N-representability conditions along a potential curve: starting from one C=C bond and one C–C π bond of the molecule C=C=COCl

We compare three geometries.
A. The molecule C₃H₃ClO (SMILES C=C=COCl, with its heavy atoms numbered from the left). Its heavy atoms lie in the xy plane. Bond lengths in Å: C1–C2, C2–C3 1.30.
B. The molecule C₃H₃ClO, with its C2–C3 bond stretched from 1.30 to 1.45 Å. Its heavy atoms lie in the xy plane. Bond lengths in Å: C1–C2 1.29.
C. The molecule C₃H₃ClO, with its C2–C3 bond stretched from 1.30 to 1.95 Å. Its heavy atoms lie in the xy plane. Bond lengths in Å: C1–C2 1.30.

We keep 6 electrons in 6 localized RHF/6-31G orbitals, and freeze the other 40. Filled in the mean field: 1 = σ(C2–C3), 2 = π(C1–C2), 3 = πz(C2–C3). Empty: 4 = πz*(C2–C3), 5 = σ*(C2–C3), 6 = π*(C1–C2).

H = Σ h_pq E_pq + ½ Σ (pq|rs)(E_pq E_rs − δ_qr E_ps), where E_pq = a_p†a_q + b_p†b_q, and a and b annihilate up and down electrons. Our bounds are for this finite model, defined by these rounded integrals, with h_pq = h_qp, (pq|rs) = (qp|rs) = (rs|pq) and all others zero. Repulsion integrals under 8 were replaced by their mean field. All energies are in millihartree. H leaves out the nuclear repulsion and the frozen electrons' energy, which change with the geometry, so only the gaps can be compared between geometries. Each integral is given at A/B/C.
h11 = −3465/−3222/−2638, h22 = −2275/−2216/−2075, h33 = −2545/−2400/−2041, h44 = −2238/−2177/−2026, h55 = −2060/−2163/−2144, h66 = −2039/−1991/−1857, h12 = 11/7/2, h15 = −119/−132/−145, h26 = 418/402/334, h34 = −167/−176/−194, h56 = −4/−1/8
(11|11) = 761/707/567, (11|22) = 381/365/336, (11|33) = 529/496/413, (11|44) = 525/498/436, (11|55) = 705/669/547, (11|66) = 417/401/371, (22|22) = 454/455/459, (22|33) = 336/322/273, (22|44) = 356/347/345, (22|55) = 379/364/310, (22|66) = 472/472/472, (33|33) = 468/444/402, (33|44) = 474/452/397, (33|55) = 521/495/435, (33|66) = 355/341/289, (44|44) = 503/484/447, (44|55) = 541/518/447, (44|66) = 380/371/370, (55|55) = 706/681/590, (55|66) = 417/402/342, (66|66) = 513/512/507
(12|12) = 25/22/20, (13|13) = 71/63/44, (14|14) = 28/28/31, (15|15) = 146/154/156, (16|16) = 30/30/32, (23|23) = 9/8/0, (24|24) = 8/8/9, (25|25) = 15/14/11, (26|26) = 140/141/143, (34|34) = 138/139/140, (35|35) = 31/29/26, (36|36) = 8/8/0, (45|45) = 46/44/34, (46|46) = 11/11/12, (56|56) = 26/26/20
(11|15) = 0/0/36, (11|26) = −137/−129/−114, (11|34) = 0/0/26, (22|15) = 67/73/87, (22|34) = 83/88/98, (33|15) = 0/0/−26, (33|26) = −89/−84/−66, (33|34) = 0/0/−39, (44|15) = 0/8/37, (44|26) = −91/−87/−82, (44|34) = 0/0/34, (55|15) = 0/0/−28, (55|26) = −132/−127/−101, (55|34) = 0/0/−28, (66|15) = 82/89/104, (66|26) = −8/−8/−8, (66|34) = 91/96/106
(12|16) = −26/−25/−24, (12|25) = 15/15/14, (12|56) = −23/−22/−19, (13|14) = 0/0/14, (13|45) = 52/48/36, (14|35) = 29/28/24, (14|45) = 0/0/14, (15|26) = −37/−39/−43, (15|34) = 109/112/116, (16|25) = −19/−19/−17, (16|56) = 27/26/24, (23|36) = −8/0/0, (23|46) = −8/−8/0, (24|36) = −8/0/0, (24|46) = −8/−8/−9, (25|56) = −18/−18/−14, (26|34) = −26/−27/−29, (36|46) = 8/8/8

We want one set of conditions that bounds the energy E of the lowest singlet well at all three geometries. Which are needed where? The variational 2-RDM (two-electron reduced density matrix) lower bound, or bootstrap, is a semidefinite program. Its unknowns are the one- and two-body moments (expectation values), and it minimizes ⟨H⟩ under conditions that the true state meets. The moments that it finds, the minimizer, need not be those of any state. They can be taken real, and averaged over spin rotations and the changes of orbitals' signs that leave H unchanged. We start with the sum rules ⟨N⟩ = 6, ⟨E_pq N⟩ = 6⟨E_pq⟩ and ⟨S²⟩ = 0, and with ⟨O†O⟩ ≥ 0 for every O that removes two electrons (the P condition), adds two (Q) or moves one (G). At each step we try further conditions, going on to larger ones, up to a limit, if none gains much. We shortlist them by their results, and from that list keep the cheapest that lowers the largest gap at least nine tenths as much as the best.

For orbital 1, say, α1 = a1†a1, β1 = b1†b1, α1′ = 1 − α1, n1 = E11, m1 = 2 − n1, S1 is its spin, and z1, s1 and d1 project on zero, single and double occupation. Numbers are computed in floating point unless they are called proved. Proved bounds are rounded outwards. Unproved energies and gains can be off by 1 in their last digit, as we round them so that they add up. Working uses the printed numbers, an expectation value given without working uses the unrounded moments, and a 0 may be a small number rounded.

The upper bounds come from trial states. Their main configurations are given as the number of electrons in each orbital, with their weights rounded down.
At A, the lowest singlet eigenvector is at −10187.237, with 222000 93.4%, 202002 3.0%, 220200 2.1%, 121110 0.66%, 022020 0.21%, 211101 0.18%.
At B, the lowest singlet eigenvector is at −9611.004, with 222000 91.8%, 202002 3.2%, 220200 2.8%, 121110 0.99%, 022020 0.38%, 112011 0.15%.
At C, the lowest singlet eigenvector is at −8248.272, with 222000 83.8%, 220200 5.2%, 202002 3.4%, 121110 3.0%, 022020 1.3%, 221100 0.97%.

Step 1. P, Q and G leave gaps of 4.491, 5.228 and 10.878.

We look at A. We show a few of the moments, rounded, in units of 10⁻⁴. We mostly pick ones that differ a lot from the trial state's, or that a test below depends on.
moment | meaning | trial state | minimizer
d5 | σ*(C2–C3) doubly occupied | 26 | 38
m1m2 | holes in σ(C2–C3) times holes in π(C1–C2) | 20 | 103
m1n6 | holes in σ(C2–C3) times electrons in π*(C1–C2) | 25 | 112
m2n4 | holes in π(C1–C2) times electrons in πz*(C2–C3) | 55 | 171
S4·S5 | spin correlation of πz*(C2–C3) and σ*(C2–C3) | −32 | −54
E62² | a pair from π(C1–C2) to π*(C1–C2) | −3495 | −3587
E51E43 | electrons from σ(C2–C3) to σ*(C2–C3) and from πz(C2–C3) to πz*(C2–C3) | −1468 | −1596
Against the trial state, the minimizer changes the terms of H that move no electrons by +5.57. Among the others, it saves most on moving two electrons from σ(C2–C3) and πz(C2–C3) to πz*(C2–C3) and σ*(C2–C3) (−3.33), then a pair from π(C1–C2) to π*(C1–C2) (−1.30), then two electrons from π(C1–C2) and πz(C2–C3) to πz*(C2–C3) and π*(C1–C2) (−1.29).
With K = n4 + n5 + n6 electrons excited, ⟨K(K − 1)⟩/⟨K⟩ would be 1 for double excitations alone. It is 1.08 in the trial state and 1.35 in the minimizer, whose excitations come in larger bunches.

To find the numbered tests, we scan thousands of simple inequalities at the minimizer, and pick a few that it breaks, favouring short ones with a large estimated gain. For contrast, we sometimes add one that it meets.

(1) The spin of σ*(C2–C3) can't pair fully with σ(C2–C3) and πz*(C2–C3) at once. They have spin j ≤ 1, and its product with a spin ½ is at least −(j + 1)/2. So S5·(S1 + S4) ≥ −s5.
⟨s5 + S1·S5 + S4·S5⟩ = 74 + (−40) + (−54) = −20, which is impossible. The trial state gives 10.5. Mixing in 20/30.5 ≈ 66% of the trial state would repair it, so alone it can close at most that much of the gap.

We look at B.
moment | meaning | trial state | minimizer
m1m2 | holes in σ(C2–C3) times holes in π(C1–C2) | 33 | 155
m1n6 | holes in σ(C2–C3) times electrons in π*(C1–C2) | 39 | 195
m2n6 | holes in π(C1–C2) times electrons in π*(C1–C2) | 1405 | 1517
E51² | a pair from σ(C2–C3) to σ*(C2–C3) | −1299 | −1434
E51E43 | electrons from σ(C2–C3) to σ*(C2–C3) and from πz(C2–C3) to πz*(C2–C3) | −1760 | −1939
Against the trial state, the minimizer changes the terms of H that move no electrons by +6.46. Among the others, it saves most on moving two electrons from σ(C2–C3) and πz(C2–C3) to πz*(C2–C3) and σ*(C2–C3) (−4.83), then a pair from σ(C2–C3) to σ*(C2–C3) (−2.08), then two electrons from σ(C2–C3) and π(C1–C2) to σ*(C2–C3) and π*(C1–C2) (−1.45).
⟨K(K − 1)⟩/⟨K⟩ is 1.39, against 1.11 in the trial state.

(2) X = α1′ + α2′ − β6 takes integer values, so X(X − 1) ≥ 0.
⟨½X(X − 1)⟩ = ⟨β6 + α1′α2′ − α1′β6 − α2′β6⟩ = 382 + 37 − 54 − 379 = −14, which is impossible. The trial state gives 5.9. So alone it can close at most 14/19.9 ≈ 70% of the gap.

We look at C.
moment | meaning | trial state | minimizer
d6 | π*(C1–C2) doubly occupied | 399 | 462
m1m2 | holes in σ(C2–C3) times holes in π(C1–C2) | 121 | 440
m1n6 | holes in σ(C2–C3) times electrons in π*(C1–C2) | 131 | 462
S3·S6 | spin correlation of πz(C2–C3) and π*(C1–C2) | 2 | −49
E51E43 | electrons from σ(C2–C3) to σ*(C2–C3) and from πz(C2–C3) to πz*(C2–C3) | −2723 | −3203
Against the trial state, the minimizer changes the terms of H that move no electrons by +10.89. Among the others, it saves most on moving two electrons from σ(C2–C3) and πz(C2–C3) to πz*(C2–C3) and σ*(C2–C3) (−11.00), then a pair from σ(C2–C3) to σ*(C2–C3) (−3.94), then two electrons from σ(C2–C3) and π(C1–C2) to σ*(C2–C3) and π*(C1–C2) (−3.48).
⟨K(K − 1)⟩/⟨K⟩ is 1.48, against 1.19 in the trial state.

(3) W = 2 S3·S6 + S5·S6 vanishes unless π*(C1–C2) has an unpaired electron. If only orbital 3 has one too, W ≥ −3/2, and if only 5 has, W ≥ −¾. If both have, W is ¾ in the quartet and −¾ ± ½√3 in the doublets. So, rounding down, W ≥ −(13/8) s6.
⟨(13/8) s6 + 2 S3·S6 + S5·S6⟩ = (13/8)(24) + 2(−49) + (−43) = −102, which is impossible. The trial state gives 68.

(4) X = α3′ + β6 − α6 takes integer values, so X(X − 1) ≥ 0.
⟨½X(X − 1)⟩ = ⟨α6 − α3′α6 + α3′β6 − α6β6⟩ = 474 − 53 + 21 − 462 = −20, which is impossible. The trial state gives 33. So alone it can close at most 20/53 ≈ 38% of the gap.

Erdahl's T1 condition is ⟨O†O + OO†⟩ ≥ 0 for any sum O of products of three annihilators. The three-body terms cancel. T2 is like T1, but for products of a creator followed by two annihilators. T2′ extends T2 by letting each of its two squares add its own single annihilators, on any of the same orbitals, to O. Braces limit O to some orbitals. Three sets in braces give the orbitals for each of O's three factors. Doublet or quartet limits O to that spin. We can ask that a few orbitals have a positive reduced density matrix, with only the electron numbers and spins that the other orbitals can complete. Its higher moments are new unknowns, shared with any other condition on those orbitals.
A condition's cost is its number of Lagrange multipliers: one for an equation or inequality, and r(r + 1)/2 for each spin block with r rows, which makes 2034 for P, Q and G. Its gain is the rise in the bound when we add it and solve again.
To search for good orbitals for a type of condition, we estimate the gains of many choices at one geometry, solve with up to three of the most promising, and list the best at that geometry. Other candidates may just take the orbitals of a numbered test. In all we solve with 20 conditions, and list 13.
condition | cost | gain at A | gain at B | gain at C | largest gap
(1) alone | 1 | 0.147 | 0.062 | 0.000 | 10.878
(2) alone | 1 | 0.051 | 0.081 | 0.031 | 10.847
(4) alone | 1 | 0.009 | 0.007 | 0.093 | 10.785
density matrix of {1,6} | 15 | 0.078 | 0.082 | 0.170 | 10.708
(1) for every choice of orbitals | 60 | 0.232 | 0.149 | 0.319 | 10.559
T1 on {1,3}{3,5}{4,5} | 88 | 0.616 | 0.659 | 2.113 | 8.765
density matrix of {1,2,6} | 105 | 0.384 | 0.466 | 1.342 | 9.536
density matrix of {3,5,6} | 105 | 0.057 | 0.048 | 0.280 | 10.598
(3) for every choice of orbitals | 120 | 0.152 | 0.093 | 0.292 | 10.586
T2′ on {2,6}†{6}{1,4,5} | 274 | 0.393 | 0.628 | 1.368 | 9.510
quartet T2 on {2,3,4,6} | 300 | 1.095 | 0.673 | 0.830 | 10.048
quartet T2 on {1,2,5,6} | 300 | 0.725 | 1.177 | 1.636 | 9.242
quartet T2 on {1,3,4,5} | 300 | 0.928 | 1.029 | 2.493 | 8.385
We keep quartet T2 on {1,3,4,5}, and the gaps become 3.563, 4.199 and 8.385.

Step 2. The largest gap is at C.
moment | meaning | trial state | minimizer
d6 | π*(C1–C2) doubly occupied | 399 | 463
m1m2 | holes in σ(C2–C3) times holes in π(C1–C2) | 121 | 533
m1n6 | holes in σ(C2–C3) times electrons in π*(C1–C2) | 131 | 526
S1·S6 | spin correlation of σ(C2–C3) and π*(C1–C2) | −1 | 42
E51E43 | electrons from σ(C2–C3) to σ*(C2–C3) and from πz(C2–C3) to πz*(C2–C3) | −2723 | −3111
⟨K(K − 1)⟩/⟨K⟩ is 1.43, against 1.19 in the trial state.

(5) An orbital that is empty or doubly occupied acts as a spin ½ (Anderson's pseudospin), which adding a pair flips. W = ¼[(n1 − 1)(n2 − 1) + (E12² + E21²)] is a product of the pseudospins of σ(C2–C3) and π(C1–C2). It is ¼ or −¾ if neither is singly occupied, and otherwise 0. So W ≤ ¼(1 − s1).
⟨¼(1 − s1) − W⟩ = ⟨¼ m2 + ½ z1 − ¼ m1m2 − ½ E21²⟩ = ¼(986) + ½(228) − ¼(533) − ½(217) ≈ 119, so it holds. The trial state gives 238.

(6) W = S5·S6 − S1·S6 vanishes unless π*(C1–C2) has an unpaired electron. If only orbital 5 has one too, W ≥ −¾, and if only 1 has, W ≥ −¼. If both have, W is 0 in the quartet and ±½√3 in the doublets. So, rounding down, W ≥ −⅞ s6.
⟨⅞ s6 + S5·S6 − S1·S6⟩ = ⅞(51) + (−69) − 42 ≈ −66, which is impossible. The trial state gives 18.1. So alone it can close at most 66/84.1 ≈ 78% of the gap.

(7) The spin of σ(C2–C3) can couple to π*(C1–C2) only while that holds one electron, and S1·S6 is −¾ in a singlet and ¼ in a triplet. So S1·S6 ≤ ¼ s6.
⟨¼ s6 − S1·S6⟩ = ¼(51) − 42 = −29.25, which is impossible. The trial state gives 16.8.

We solve with 19 conditions, and list 11.
condition | cost | gain at A | gain at B | gain at C | largest gap
(6) alone | 1 | 0.006 | 0.008 | 0.182 | 8.203
density matrix of {1,2} | 15 | 0.000 | 0.006 | 0.000 | 8.385
density matrix of {1,6} | 15 | 0.015 | 0.028 | 0.056 | 8.329
(7) for every choice of orbitals | 30 | 0.025 | 0.130 | 0.058 | 8.327
T1 on {1,2,6} | 37 | 0.202 | 0.295 | 0.741 | 7.644
(6) for every choice of orbitals | 120 | 0.010 | 0.008 | 0.187 | 8.198
T1 on {1,2,5,6} | 220 | 1.016 | 1.214 | 2.265 | 6.120
T2 on {1,5,6}†{2,6}{5,6} | 276 | 0.284 | 0.471 | 1.213 | 7.172
T1 on {1,2}{5,6}{2,4,5,6} | 289 | 0.638 | 0.927 | 2.049 | 6.336
T2′ on {3,4,6}†{2}{2,4,6} | 297 | 0.282 | 0.068 | 0.082 | 8.303
T2′ on {1,5,6}†{6}{2,5,6} | 297 | 0.277 | 0.460 | 1.151 | 7.234
We keep T1 on {1,2,5,6}, and the gaps become 2.547, 2.985 and 6.120.

Step 3. The largest gap is at C.
moment | meaning | trial state | minimizer
m1n5 | holes in σ(C2–C3) times electrons in σ*(C2–C3) | 1128 | 1255
n5n6 | electrons in σ*(C2–C3) times electrons in π*(C1–C2) | 123 | 352
S2·S4 | spin correlation of π(C1–C2) and πz*(C2–C3) | 3 | −47
S3·S6 | spin correlation of πz(C2–C3) and π*(C1–C2) | 2 | −49
E51E43 | electrons from σ(C2–C3) to σ*(C2–C3) and from πz(C2–C3) to πz*(C2–C3) | −2723 | −3040

(8) This tests the amplitude for moving a pair from πz*(C2–C3) to σ*(C2–C3) with the T1 operators u = a1a5b5 and v = a1a4b4, writing (u,v) for ⟨u†v + vu†⟩.
(u,u) = ⟨α1α5β5 + α1′α5′β5′⟩ = ⟨α1′ − α1′α5 − α1′β5 + α5β5⟩ = 423 − 368 − 259 + 229 = 25
(v,v) = ⟨α1α4β4 + α1′α4′β4′⟩ = ⟨α1′ − α1′α4 − α1′β4 + α4β4⟩ = 423 − 106 − 177 + 597 = 737
(u,v) = ⟨a5†b5†b4a4⟩ = 196
For O = 4u − v, (O,O) = 16(25) + 737 − 8(196) = −431, which is impossible. The trial state gives 135. So alone it can close at most 431/566 ≈ 76% of the gap.

(9) X = m2 + n5 − m1 − n6 takes integer values, so X² ≥ X.
⟨X⟩ = ⟨m2 + n5 − m1 − n6⟩ = 973 + 895 − 846 − 964 = 58
⟨X²⟩ = ⟨m1 + m2 + n5 + n6 + 2 z1 + 2 z2 + 2 d5 + 2 d6 − 2 m1m2 − 2 m1n5 + 2 m1n6 + 2 m2n5 − 2 m2n6 − 2 n5n6⟩ = 846 + 973 + 895 + 964 + 2(205) + 2(429) + 2(229) + 2(420) − 2(346) − 2(1255) + 2(314) + 2(312) − 2(1788) − 2(352) = 14
⟨½X(X − 1)⟩ = ½(14) − ½(58) = −22, which is impossible. The trial state gives 66. So alone it can close at most 22/88 ≈ 25% of the gap.

We solve with 30 conditions, and list 11. From a long list like this one we also drop some at random, but never the best of all at that geometry.
condition | cost | gain at A | gain at B | gain at C | largest gap
(9) alone | 1 | 0.000 | 0.000 | 0.035 | 6.085
(8) alone | 1 | 0.001 | 0.054 | 0.494 | 5.626
density matrix of {1,3,5} | 105 | 0.343 | 0.570 | 1.021 | 5.099
T2 on {2,3}†{2,3}{4,6} | 172 | 0.285 | 0.002 | 0.000 | 6.120
T2 on {2,6}†{1,5}{3,4} | 172 | 0.000 | 0.029 | 0.378 | 5.742
T1 on {4,5}{1,3,4}{1,3,5} | 181 | 0.462 | 0.676 | 1.237 | 4.883
T1 on {1,3,4,5} | 220 | 0.490 | 0.693 | 1.375 | 4.745
T1 on {5}{1,2,3,4}{1,2,3,4,5} | 231 | 0.407 | 0.697 | 1.072 | 5.048
T2 on {1,5}†{2,6}{2,3,4,6} | 355 | 0.253 | 0.314 | 0.667 | 5.453
T1 on {1,3,4,5,6} | 875 | 0.963 | 1.087 | 1.700 | 4.420
T2 on {1,3,4,5}†{1,3,5}{1,4,5} | 1896 | 0.442 | 0.559 | 1.016 | 5.104
We keep T1 on {1,3,4,5,6}, and the gaps become 1.584, 1.898 and 4.420.

Step 4. The largest gap is at C.
moment | meaning | trial state | minimizer
m2n6 | holes in π(C1–C2) times electrons in π*(C1–C2) | 1647 | 1740
S2·S4 | spin correlation of π(C1–C2) and πz*(C2–C3) | 3 | −38
S3·S6 | spin correlation of πz(C2–C3) and π*(C1–C2) | 2 | −42
E43m2 | an electron from πz(C2–C3) to πz*(C2–C3), times holes in π(C1–C2) | 93 | 346
E51E43 | electrons from σ(C2–C3) to σ*(C2–C3) and from πz(C2–C3) to πz*(C2–C3) | −2723 | −3016

(10) This tests the amplitude for moving an electron from πz(C2–C3) to πz*(C2–C3) with the T1 operators u = a2a4b6, v = a2a3b6 and w = a3a6b6.
(u,u) = ⟨α2α4β6 + α2′α4′β6′⟩ = ⟨α2′ − α2′α4 − α2′β6 + α4β6⟩ = 468 − 57 − 435 + 24 = 0
(v,v) = ⟨α2α3β6 + α2′α3′β6′⟩ = ⟨β6 + α2′α3′ − α2′β6 − α3′β6⟩ = 467 + 28 − 435 − 19 = 41
(w,w) = ⟨α3α6β6 + α3′α6′β6′⟩ = ⟨α3′ − α3′α6 − α3′β6 + α6β6⟩ = 859 − 48 − 19 + 421 = 1213
(u,v) = ⟨−a4†a3α2′ + a4†a3β6⟩ = −94 + 71 = −23
(u,w) = ⟨a3†a6†a4a2⟩ = 107
(v,w) = ⟨a6†a2α3′ − a6†a2β6⟩ = −8 − (−1) = −7
For O = 12u + 5v − w, (O,O) = 144(0) + 25(41) + 1213 + 120(−23) − 24(107) − 10(−7) = −3020, which is impossible. The trial state gives 1618.

We solve with 16 conditions, and list 7.
condition | cost | gain at A | gain at B | gain at C | largest gap
(10) with any coefficients | 6 | 0.148 | 0.005 | 0.070 | 4.350
T1 on {2,3,4,6} | 220 | 0.253 | 0.046 | 0.116 | 4.304
density matrix of {1,2,5,6} | 860 | 0.674 | 0.691 | 1.799 | 2.621
T1 on {1,2,4,5,6} | 875 | 0.206 | 0.161 | 0.228 | 4.192
quartet T2 on {1,2,3,5,6} | 1275 | 0.389 | 0.375 | 0.537 | 3.883
T2′ on {1,2,3}†{4,5,6}{1,4,5,6} | 1824 | 0.552 | 0.554 | 1.151 | 3.269
T1 on {3,4,5}{1,2,4,5,6}{1,3,4,5,6} | 1960 | 0.523 | 0.323 | 0.586 | 3.834
We keep the density matrix of {1,2,5,6}, and the gaps become 0.910, 1.207 and 2.621.

Step 5. The largest gap is at C.
moment | meaning | trial state | minimizer
m2m3 | holes in π(C1–C2) times holes in πz(C2–C3) | 156 | 68
m3n6 | holes in πz(C2–C3) times electrons in π*(C1–C2) | 157 | 76
n4n6 | electrons in πz*(C2–C3) times electrons in π*(C1–C2) | 155 | 70
E51E43 | electrons from σ(C2–C3) to σ*(C2–C3) and from πz(C2–C3) to πz*(C2–C3) | −2723 | −2932
E62E43 | electrons from π(C1–C2) to π*(C1–C2) and from πz(C2–C3) to πz*(C2–C3) | 563 | 832

We solve with 20 conditions, and list 10.
condition | cost | gain at A | gain at B | gain at C | largest gap
T1 on {3,4}{2,3,6}{2,3,6} | 130 | 0.155 | 0.025 | 0.027 | 2.594
quartet T2 on {1,2,3,4} | 300 | 0.002 | 0.000 | 0.000 | 2.621
density matrix of {1,3,4,5} | 860 | 0.193 | 0.262 | 0.664 | 1.957
T1 on {1,2,3,4,6} | 875 | 0.173 | 0.051 | 0.028 | 2.593
T1 on {1,2,4,5,6} | 875 | 0.014 | 0.022 | 0.052 | 2.569
T2 on {1,3,4,5}†{1,3,4}{1,3,5} | 1896 | 0.036 | 0.062 | 0.176 | 2.445
all of T1 | 2695 | 0.327 | 0.210 | 0.220 | 2.401
quartet T2 | 4095 | 0.370 | 0.165 | 0.200 | 2.421
T2 on {1,3,4,5,6}†{1,3,4}{4,5,6} | 4475 | 0.025 | 0.037 | 0.175 | 2.446
T2 on {1,2,3,4,5,6}†{1,4}{1,2,3,4,5,6} | 8745 | 0.347 | 0.450 | 0.692 | 1.929
We keep the density matrix of {1,3,4,5}, and the gaps become 0.717, 0.945 and 1.957.

Step 6. The largest gap is at C.
moment | meaning | trial state | minimizer
S2·S3 | spin correlation of π(C1–C2) and πz(C2–C3) | −7 | 12
S2·S4 | spin correlation of π(C1–C2) and πz*(C2–C3) | 3 | −16
S3·S6 | spin correlation of πz(C2–C3) and π*(C1–C2) | 2 | −16
E32E64 | electrons from π(C1–C2) to πz(C2–C3) and from πz*(C2–C3) to π*(C1–C2) | 370 | 497
E51E43 | electrons from σ(C2–C3) to σ*(C2–C3) and from πz(C2–C3) to πz*(C2–C3) | −2723 | −2865

(11) This tests the amplitude for moving two electrons from π(C1–C2) and πz*(C2–C3) to πz(C2–C3) and π*(C1–C2) with the T1 operators u = b2a3a6, v = a2b3a6 and w = a2b2a4.
(u,u) = ⟨β2α3α6 + β2′α3′α6′⟩ = ⟨α6 + β2′α3′ − β2′α6 − α3′α6⟩ = 441 + 32 − 414 − 42 = 17
(v,v) = ⟨α2β3α6 + α2′β3′α6′⟩ = ⟨α6 + α2′β3′ − α2′α6 − β3′α6⟩ = 441 + 32 − 422 − 31 = 20
(w,w) = ⟨α2β2α4 + α2′β2′α4′⟩ = ⟨α4 + α2′β2′ − α2′α4 − β2′α4⟩ = 806 + 400 − 42 − 31 = 1133
(u,v) = ⟨−a2†b3†b2a3⟩ = 8
(u,w) = ⟨−a3†a6†a4a2⟩ = −170
(v,w) = ⟨a6†b3†b2a4⟩ = 79
For O = 5u − 3v + w, (O,O) = 25(17) + 9(20) + 1133 − 30(8) + 10(−170) − 6(79) = −676, which is impossible. The trial state gives 424. So alone it can close at most 676/1100 ≈ 61% of the gap.

We solve with 8 conditions, and list 5.
condition | cost | gain at A | gain at B | gain at C | largest gap
(11) alone | 1 | 0.010 | 0.003 | 0.013 | 1.944
density matrix of {2,3,4,6} | 860 | 0.326 | 0.188 | 0.252 | 1.705
all of T1 | 2695 | 0.247 | 0.130 | 0.197 | 1.760
T2′ on {1,3,4,5,6}†{2,6}{1,3,4,5,6} | 6813 | 0.258 | 0.128 | 0.161 | 1.796
T2 on {1,2,3,4,5,6}†{1,2,3,4}{2,3,4,6} | 11421 | 0.254 | 0.160 | 0.165 | 1.792
We keep the density matrix of {2,3,4,6}, and the gaps become 0.391, 0.757 and 1.705.

The non-parallelity error, the largest gap less the smallest, has gone from 6.387 to 1.314. For comparison, P, Q and G would leave 0.837, 1.320 and 3.542 with all of T1 at a cost of 2695, or 0.101, 0.179 and 0.885 with all of T2′ at a cost of 30201.

For the conditions that we kept, the Lagrange multipliers write H as a constant plus terms with nonnegative expectation values (a sum-of-squares certificate, too long to print). Rounding them and the trial states, checking in exact arithmetic and rounding the result outwards proves −10187.629 ≤ E(A) ≤ −10187.236, −9611.763 ≤ E(B) ≤ −9611.004 and −8249.979 ≤ E(C) ≤ −8248.272.
Evaluating the certificate in the trial state shows where the remaining gap at C is, rounded so as to add up: 0.049 in P, 0.073 in Q, 0.820 in G, 0.004 in T1 on {1,3,4,5,6}, 0.171 in the density matrix of {1,2,5,6}, 0.443 in the density matrix of {1,3,4,5} and 0.145 in the density matrix of {2,3,4,6}. The other conditions have under 0.001 each.